Ising model on the Shastry–Sutherland lattice, with J₁, J₂, J₄, J₆ and h

The infinite Shastry–Sutherland lattice has sites (1,−2), (−2,−1), (2,1), (−1,2), repeated with periods (6,0) and (0,6), with metric R² = x² + y². Each site has a spin σ = ±1, and H = Σ J σᵢσⱼ − Σ h σᵢ, counting each pair once, with couplings labelled by symmetry class.

class | R² | example | pairs per site
1 | 8 | (4,−1) to (2,1) | 1/2
2 | 10 | (2,1) to (−1,2) | 2
4 | 32 | (1,−2) to (5,2) | 1/2
6 | 36 | (−4,1) to (2,1) | 2

Bound the ground-state energy per site, E₀, for (J₁, J₂, J₄, J₆, h) = (10, 4, −1, −1, 8), (−5, 1, 3, 2, 7), (6, 5, −2, 1, 1), (10, 1, −3, 1, 13) and (−4, 3, 4, 3, 21).

With spatial averages M = ⟨σ⟩ and C = ⟨σᵢσⱼ⟩, the energy per site is E = (1/2)J₁C₁ + 2J₂C₂ + (1/2)J₄C₄ + 2J₆C₆ − hM. An inequality that holds in every state of a small cluster can be averaged over all the cluster's symmetry images. That makes it a linear constraint on these moments in any configuration, periodic or not. Below, a, b, c, … are the values on a cluster's sites, in order, and brackets give the classes of their pairs. Each step adds a constraint that the last optimum violates, and minimizes E again. The steps were picked from a wider search, with the final certificate known.

For (10, 4, −1, −1, 8), E = −8M + 5C₁ + 8C₂ − (1/2)C₄ − 2C₆. Term by term, E ≥ −47/2 at the moments (M, C₁, C₂, C₄, C₆) = (1, −1, −1, 1, 1).
On the pair a (4,−1), b (2,1) [in class 1], L₁ = ⟨(1−a)(1−b)⟩ = 1 − 2M + C₁ ≥ 0. It was −2 at the last optimum; now linear programming gives E ≥ −31/2 at (0, −1, −1, 1, 1).
On the triangle a (2,1), b (−1,2), c (1,4) [bc in class 1; ab, ac in 2], ⟨(a+b+c)²⟩ = 3 + 2C₁ + 4C₂ ≥ 1, as the sum is odd, so L₂ = 1 + C₁ + 2C₂ ≥ 0. It was −2; now E ≥ −27/2 at (1, 1, −1, 1, 1).
On (2,1), (−1,2) [in class 2], L₃ = ⟨(1−a)(1−b)⟩ = 1 − 2M + C₂ ≥ 0. It was −2; now E ≥ −19/2 at (1/3, −1/3, −1/3, 1, 1).
On a (−2,−1), b (2,−5), c (2,1), d (−4,1) [da in 1; ab in 4; bc, cd in 6], one of a = b, b = c, c = d, d ≠ a must fail. Their failure rates obey (1 − C₄)/2 + 2(1 − C₆)/2 + (1 + C₁)/2 ≥ 1, or L₄ = 2 + C₁ − C₄ − 2C₆ ≥ 0. It was −4/3; now E ≥ −53/6 at (1/3, −1/3, −1/3, −1/3, 1).
On the rhombus a (1,−2), b (4,−1), c (2,1), d (5,2) [bc in 1; ab, ac, bd, cd in 2; ad in 4], ⟨(a+b+c+d−1)²⟩ = 5 − 8M + 2C₁ + 8C₂ + 2C₄ ≥ 1, so L₅ = 2 − 4M + C₁ + 4C₂ + C₄ ≥ 0. It was −4/3; now E ≥ −49/6 at (1/3, −1/3, −1/3, 1, 1/3).
The certificate is E + 49/6 = (4/3)L₁ + (13/6)L₂ + (5/3)L₃ + L₄ + (1/2)L₅, in which no term is negative. From above, a search of periodic cells suggests σ = −1 only where y ≡ 1, 5 mod 9 (12-site cell). Per cell 4 of 6, 16 of 24, 0 of 6 and 8 of 24 pairs are antiparallel, which matches the optimum, so E₀ = −49/6.
Relative to the ordering energy (a uniformly random configuration’s energy minus this one’s), 49/6, the gap went 188%, 90%, 65%, 16%, 8.2%, 0, and dropping one constraint reopens it to 16% (L₁), 16% (L₂), 16% (L₄) or 8.2% (L₅). Dropping just L₃ costs nothing. For general couplings the multipliers are (2J₁ − 4J₂ + 4J₆ + h)/6 on L₁, (J₁ + 4J₂ − 3J₄ + 8J₆ − h)/6 on L₂, (2J₂ + 4J₆ + h − J₁ − 3J₄)/3 on L₃, −J₆ on L₄ and (J₄ − 2J₆)/2 on L₅. Varying h alone, the proof holds for 3 ≤ h ≤ 21. Below 3 the structure is beaten by σ = −1 only where y ≡ 2 mod 3 (4-site cell), with moments (0, −1, 0, −1, 1). Above 21 it is beaten by σ = −1 only where x + y ≡ 1 mod 3 (4-site cell), with moments (1/2, 0, 0, 0, 1).

For (−5, 1, 3, 2, 7), E = −7M − (5/2)C₁ + 2C₂ + (3/2)C₄ + 4C₆. With L₁ to L₅, E ≥ −13 at (1, 1, 1, −1, −1).
On (−4,1), (2,1) [in class 6], L₆ = ⟨(1−a)(1−b)⟩ = 1 − 2M + C₆ ≥ 0. It was −2; now E ≥ −9 at (0, 1, −1/2, −1, −1).
On (1,−2), (2,1), (1,4) [ab, bc in 2; ac in 6], (a+b+c)² ≥ 1 gives L₇ = 1 + 2C₂ + C₆ ≥ 0. It was −1; now E ≥ −33/4 at (1/4, 1, −1/4, −1, −1/2).
On (1,−2), (5,2) [in class 4], L₈ = ⟨(1−a)(1−b)⟩ = 1 − 2M + C₄ ≥ 0. It was −1/2; now E ≥ −8 at (0, 1, 0, −1, −1).
On a (−2,−1), b (−4,1), c (2,1), d (2,−5) [ab in 1; da in 4; bc, cd in 6], one of a = b, b ≠ c, c ≠ d, d ≠ a must fail. Their failure rates obey (1 − C₁)/2 + 2(1 + C₆)/2 + (1 + C₄)/2 ≥ 1, or L₉ = 2 − C₁ + C₄ + 2C₆ ≥ 0. It was −2; now E ≥ −22/3 at (1/3, 1, −1/3, −1/3, −1/3).
On a (1,−2), b (2,1), c (−1,2), d (5,2), e (1,4) [ce in 1; ab, bc, bd, be in 2; ac, de in a further class 3, with R² = 20; ad in 4; ae, cd in 6], ⟨(2a+b−c+d+2e−2)²⟩ = 15 − 20M − 4C₁ + 8C₂ + 4C₄ + 6C₆ ≥ 1, so L₁₀ = 7 − 10M − 2C₁ + 4C₂ + 2C₄ + 3C₆ ≥ 0. It was −4/3; now E ≥ −27/4 at (1/4, 1, −1/4, 0, −1/2).
On a (1,−2), b (2,1), c (−1,2), d (5,2), e (1,4), add these lines, whose means follow the arrows:
  −(c + e) − 2(a + b + d) → −8M
  −2ce → −2C₁
  2(ab + bd) + bc + be → 6C₂
  2ad → 2C₄
  2(ae + cd) → 4C₆
Over 2⁵ states the least sum is −6, so L₁₁ = 3 − 4M − C₁ + 3C₂ + C₄ + 2C₆ ≥ 0. It was −3/4; now E ≥ −58/9 at (1/3, 1, 1/9, −1/3, −1/3).
The certificate is E + 58/9 = (16/9)L₆ + (7/18)L₈ + (4/9)L₉ + (2/3)L₁₁ + (25/18)(1 − C₁). Take σ = −1 only at (−2,−7), (−4,−5), (−1,−4), (1,−2), (4,−1), (2,1), (−7,2), (−5,4), (10,5), (8,7), (5,8), (7,10), with periods (18,0), (0,18) (36-site cell). Per cell 0 of 18, 32 of 72, 12 of 18 and 48 of 72 pairs are antiparallel, which matches the optimum, so E₀ = −58/9.
Relative to the ordering energy, 58/9, the gap went 102%, 40%, 28%, 24%, 14%, 4.7%, 0, and dropping one constraint reopens it to 33% (L₆), 2.4% (L₈), 14% (L₉) or 4.7% (L₁₁). The simpler choice of σ = −1 only where x − y ≡ 0, 1, 5 mod 9 (12-site cell) has moments (1/3, 1, 0, 1/3, −1/3), so the certificate's nonzero terms are L₈ = 2/3, L₉ = 2/3 and L₁₁ = 1/3, and it lies (7/18)·(2/3) + (4/9)·(2/3) + (2/3)·(1/3) = 7/9 above the lower bound.

For (6, 5, −2, 1, 1), E = −M + 3C₁ + 10C₂ − C₄ + 2C₆. With L₁ to L₁₁, E ≥ −19/3 at (1/3, −1/3, −1/3, 1, −1/3).
On the sites of L₁₀, ⟨(2a+2b+c−d+2e−1)²⟩ = 15 − 12M + 4C₁ + 16C₂ − 4C₄ + 6C₆ ≥ 1, so L₁₂ = 7 − 6M + 2C₁ + 8C₂ − 2C₄ + 3C₆ ≥ 0. It was −4/3; now E ≥ −31/5 at (1/5, 1/5, −3/5, 1, 1/5).
On a (1,−2), b (−2,−1), c (2,1), d (−1,2), e (5,2), add:
  −(a + b + c + d) → −4M
  ab + ac + bd + cd → 4C₂
  −2ae → −2C₄
  2de → 2C₆
  bc − ad → 0, in class 3
Over 2⁵ states the least sum is −4, so L₁₃ = 2 − 2M + 2C₂ − C₄ + C₆ ≥ 0. It was −2/5; now E ≥ −6 at (0, −1, 0, 1, −1).
The certificate is E + 6 = 3L₂ + (3/2)L₇ + (1/2)L₁₃ + (1/2)(1 − C₄). Take σ = −1 only where x ≡ 0 mod 2 (4-site cell). Per cell 0 of 2, 8 of 8, 0 of 2 and 0 of 8 pairs are antiparallel, and the moments are (0, 1, −1, 1, 1), so E₀ = −6.
Relative to the ordering energy, 6, the gap went 5.6%, 3.3%, 0, and dropping one constraint reopens it to 50% (L₂), 50% (L₇) or 3.3% (L₁₃).

For (10, 1, −3, 1, 13), E = −13M + 5C₁ + 2C₂ − (3/2)C₄ + 2C₆. With L₁ to L₁₃, E ≥ −17/2 at (0, −1, 0, 1, −1).
On the sites of L₄, one of a = b, b ≠ c, c ≠ d, d ≠ a must fail. Their failure rates obey (1 − C₄)/2 + 2(1 + C₆)/2 + (1 + C₁)/2 ≥ 1, or L₁₄ = 2 + C₁ − C₄ + 2C₆ ≥ 0. It was −2; now E ≥ −49/6 at (1/3, −1/3, 0, 1, −1/3).
On the sites of L₁₁, add:
  −(a + d) − 2(b + c + e) → −8M
  2ce → 2C₁
  2(bc + be) + ab + bd → 6C₂
  −2ad → −2C₄
  2(ae + cd) → 4C₆
Over 2⁵ states the least sum is −6, so L₁₅ = 3 − 4M + C₁ + 3C₂ − C₄ + 2C₆ ≥ 0. It was −1/3; now E ≥ −8 at (1/2, 0, 0, 1, 0).
On a (1,−2), b (−2,−1), c (4,−1), d (2,1), e (−1,2), f (5,2), g (1,4), add:
  −g − 3c − 4(a + b + d + e) → −20M
  2cd + eg → 3C₁
  2(ab + ad + be + de) + ac → 9C₂
  −4af → −4C₄
  4ef + 2bc + ag → 7C₆
  2bd − 2ae → 0, in class 3
  ce − cg → 0, in a further class 5, with R² = 34
Over 2⁷ states the least sum is −13, so L₁₆ = 13 − 20M + 3C₁ + 9C₂ − 4C₄ + 7C₆ ≥ 0. It was −1; now E ≥ −143/18 at (1/3, −1/3, 1/9, 1, −1/3).
The certificate is E + 143/18 = (13/3)L₁ + (11/18)L₆ + (1/2)L₁₅ + (1/18)L₁₆ + (7/9)(1 − C₄). Take σ = −1 only at (4,−7), (−4,−5), (−7,−4), (1,−2), (10,−1), (2,1), (5,2), (−5,4), (−2,5), (8,7), (−1,8), (7,10), with periods (18,0), (0,18) (36-site cell). Per cell 12 of 18, 32 of 72, 0 of 18 and 48 of 72 pairs are antiparallel, which matches the optimum, so E₀ = −143/18.
Relative to the ordering energy, 143/18, the gap went 7.0%, 2.8%, 0.70%, 0, and dropping one constraint reopens it to 62% (L₁), 1.6% (L₆) or 0.70% (L₁₆). Dropping just L₁₅ costs nothing. For general couplings the multipliers are (3J₁ − 4J₂)/6 on L₁, (3J₁ − 28J₂ + 48J₆ − 3h)/18 on L₆, (J₁ + 4J₆ − h)/2 on L₁₅, (4J₂ + 3h − 3J₁ − 12J₆)/18 on L₁₆ and (3J₁ − 16J₂ − 9J₄ + 12J₆ − 3h)/18 on (1 − C₄). Varying J₆ alone, the proof holds for 37/48 ≤ J₆ ≤ 13/12.

For (−4, 3, 4, 3, 21), E = −21M − 2C₁ + 6C₂ + 2C₄ + 6C₆. With L₁ to L₁₆, E ≥ −25/2 at (1/2, 1, 0, 0, 0).
On a (1,−2), b (−2,−1), c (2,1), d (−1,2), e (5,2), f (1,4), g (−2,5), add:
  −e − 3g − 4(a + b + c + f) → −20M
  −4df → −4C₁
  2(ab + ac + bd + cf + fg) + ce → 11C₂
  ae + cg → 2C₄
  4af + 2bg → 6C₆
  2bc − 2ad → 0, in class 3
  ag − eg → 0, in a further class 7, with R² = 58
Over 2⁷ states the least sum is −13, so L₁₇ = 13 − 20M − 4C₁ + 11C₂ + 2C₄ + 6C₆ ≥ 0. It was −1; now E ≥ −109/9 at (5/9, 1, 1/9, 1/9, 1/9).
The certificate is E + 109/9 = (31/18)L₃ + (11/3)L₆ + (11/9)L₈ + (7/18)L₁₇ + (4/9)(1 − C₁). Take σ = −1 only at (−7,−4), (−5,−2), (4,−1), (2,1), (10,5), (8,7), (−1,8), (1,10), with periods (18,0), (0,18) (36-site cell). Per cell 0 of 18, 32 of 72, 8 of 18 and 32 of 72 pairs are antiparallel, which matches the optimum, so E₀ = −109/9.
Relative to the ordering energy, 109/9, the gap went 3.2%, 0, and dropping one constraint reopens it to 10% (L₃), 36% (L₆), 7.3% (L₈) or 3.2% (L₁₇). As M = 5/9 − (11/18)L₃ − (1/3)L₆ − (1/9)L₈ + (1/18)L₁₇ − (2/9)(1 − C₁), any configuration within ε of E₀ has 5/9 − (1/2)ε ≤ M ≤ 5/9 + (1/7)ε.

The searches whose results were kept took 0.9 s.